Casimir inequalities for the spin-½ Heisenberg double sawtooth chain

Each cell n ∈ ℤ has spins aₙ, bₙ and cₙ of length ½ (ħ = 1), and

H = Σₙ [aₙ·bₙ + aₙ·cₙ + bₙ·aₙ₊₁ + cₙ·aₙ₊₁ + aₙ·aₙ₊₁].

Bound the ground-state energy per cell, e, in exact rationals by adding angular momenta.

Bounds and percentage ranges are rounded outwards (lower ends down, upper ends up), but a fraction's decimal after ≈ is rounded to the nearest. The gap and percentages come from the printed bounds.

Averaged over n, let x = ⟨aₙ·bₙ + aₙ·cₙ + bₙ·aₙ₊₁ + cₙ·aₙ₊₁⟩/4 and y = ⟨aₙ·aₙ₊₁⟩, so that e = 4x + y. A block here is two groups of spins, with one coupling inside each and one between them. The pairs in a group of total length A add up to [A(A + 1) − Σs(s + 1)]/2, and groups of lengths A ≥ B have a scalar product in [−B(A + 1), AB]. A block's lowest level, averaged over its images under the lattice's symmetries, is a linear inequality on the means, and a linear program combines these.

Single bonds give x ≥ −3/4 and y ≥ −3/4, so e ≥ −3 − 3/4 = −15/4 = −3.75.

Blocks of three spins:
- a₁·(b₁ + c₁) ≥ −½×(1 + 1), so x ≥ −1/2 (the last optimum had −3/4).
- (a₁ + b₁ + a₂)² ≥ 3/4 (spin ½ or more) puts its three pairs' sum at or above (3/4 − 3×3/4)/2, so 2x + y ≥ −3/4 (was −9/4).
Then e = 2x + (2x + y) ≥ −1 − 3/4 = −7/4 = −1.75. An optimal point is x = −1/2, y = 1/4.

Blocks of four spins:
- a₂·(b₁ + c₁ + b₂) ≥ −½×(3/2 + 1), so x ≥ −5/12 (was −1/2).
Then e = 2x + (2x + y) ≥ −5/6 − 3/4 = −19/12 ≈ −1.5833. An optimal point is x = −5/12, y = 1/12.

Blocks of five spins:
- a₂·(b₁ + c₁ + b₂ + c₂) ≥ −½×(2 + 1), so x ≥ −3/8 (was −5/12).
Then e = 2x + (2x + y) ≥ −3/4 − 3/4 = −3/2 = −1.5. An optimal point is x = −3/8, y = 0. Such blocks of six gain nothing in x and y alone.

Bring in the uncoupled p = ⟨bₙ·cₙ⟩, q = ⟨bₙ·cₙ₊₁ + cₙ·bₙ₊₁⟩/2, r = ⟨bₙ·bₙ₊₁ + cₙ·cₙ₊₁⟩/2 and t = ⟨aₙ·bₙ₊₁ + aₙ·cₙ₊₁ + bₙ·aₙ₊₂ + cₙ·aₙ₊₂⟩/4, which must cancel in the end:
- With a₁ + b₁ + c₁ + b₂ + c₂ of length ½, 3/2 or 5/2, 5 a₂·(a₁ + b₁ + c₁ + b₂ + c₂) + a₁·b₁ + a₁·c₁ + a₁·b₂ + a₁·c₂ + b₁·c₁ + b₁·b₂ + b₁·c₂ + c₁·b₂ + c₁·c₂ + b₂·c₂ is at least −15/4 − 3/2 = −21/4, −25/4 + 0 = −25/4 or −35/4 + 5/2 = −25/4, so 22x + 5y + 2p + 2q + 2r + 2t ≥ −25/4.
- With a₁ + b₁ + c₁ of length ½ or 3/2, −3 b₂·(a₁ + b₁ + c₁) + a₁·b₁ + a₁·c₁ + b₁·c₁ is at least −3/4 − 3/4 = −3/2 or −9/4 + 3/4 = −3/2, so 2x + p − 3q − 3r − 3t ≥ −3/2.
- b₁·c₁ ≤ ½×½, so p ≤ 1/4.
Then e = (1/4)(2x + y) + (3/20)(22x + 5y + 2p + 2q + 2r + 2t) + (1/10)(2x + p − 3q − 3r − 3t) − (2/5)p ≥ −3/16 − 15/16 − 3/20 − 1/10 = −11/8 = −1.375. An optimal point is x = −5/16, y = −1/8, p = 1/4, q = 13/64, r = 11/64, t = 0.

All two-group blocks of up to six among seven consecutive spins (ordered a₁, b₁, c₁, a₂, …), with 9 unknowns, give e ≥ −115/84 ≈ −1.3690 from 5 inequalities, a separate certificate that is not printed. The uncoupled p, q, r and t were picked with hindsight, by trying subsets of the means in this program's certificate.

From above, take products of blocks in which two groups at full length are coupled to their least total spin. The projection theorem gives the moments, and a bond between blocks has their product. Periods of 1, 2 and 3 cells were searched.
- Single spins, repeated every cell: point a₁ up and b₁, c₁ down. Then x = −1/4 and y = 1/4, so e ≤ −3/4 = −0.75.
- Pairs, repeated every three cells: couple a₂ with b₂ to a singlet, so that ⟨a₂·b₂⟩ = −3/4; likewise c₂ with a₃; point a₁ up and b₁, c₁, b₃, c₃ down. Then x = (−4×1/4 − 2×3/4 + 6×0)/12 = −5/24 and y = 0, so e ≤ −5/6 ≈ −0.8333.
- Up to five spins, repeated every three cells: couple b₁ + c₁ + b₂ (spin 3/2) with a₁ + a₂ (spin 1) to total spin ½, pointing up, so that, for example, ⟨a₁·b₁⟩ = −5/12, ⟨bᶻ₁⟩ = 5/18 and ⟨aᶻ₁⟩ = −1/6; couple c₂ + b₃ + c₃ (spin 3/2) with a₃ to total spin 1, pointing up, so that, for example, ⟨c₂·a₃⟩ = −5/12, ⟨cᶻ₂⟩ = 5/12 and ⟨aᶻ₃⟩ = −1/4. Then x = (−8×5/12 − 4×5/72)/12 = −65/216 and y = (1/4 + 2×1/24)/3 = 1/9, so e ≤ −59/54 ≈ −1.0926.

Numerically, locally translation-invariant density matrices on 11 spins certify e ≥ −1.29374 (2 s for the best cluster tried), and a matrix-product state of bond dimension 32 certifies e ≤ −1.29354 (0.7 s). The gap between the rational bounds −115/84 (from all two-group blocks) and −59/54 is 0.276, about 21% of |e| ≈ 1.29354. By the numerical bounds, the rational lower bound's own error is 27 to 28% of that gap.

The matrix-product state has x = −0.3556, y = 0.1290, p = 0.2500, q = 0.1875, r = 0.1875 and t = −0.0938 (uncertified). Its excess over −11/8 is the sum of each inequality's slack times its multiplier:

inequality | slack | multiplier | product
2x + y ≥ −3/4 | 0.1678 | 1/4 | 0.0420
22x + 5y + 2p + 2q + 2r + 2t ≥ −25/4 | 0.1342 | 3/20 | 0.0201
2x + p − 3q − 3r − 3t ≥ −3/2 | 0.1952 | 1/10 | 0.0195
p ≤ 1/4 | 0.0000 | 2/5 | 0.0000

These products, from the rounded means, add up to 0.0816.

With coupling J on the y bonds, e = 4x + Jy. Keep to coupled pairs. Other blocks then matter too:
- a₂·(a₁ + a₃) ≥ −½×(1 + 1), so y ≥ −1/2.

J | optimal x, y | e ≥
0 to 2 | −3/8, 0 | −3/2
2 to 4 | −1/8, −1/2 | −1/2 − (1/2)J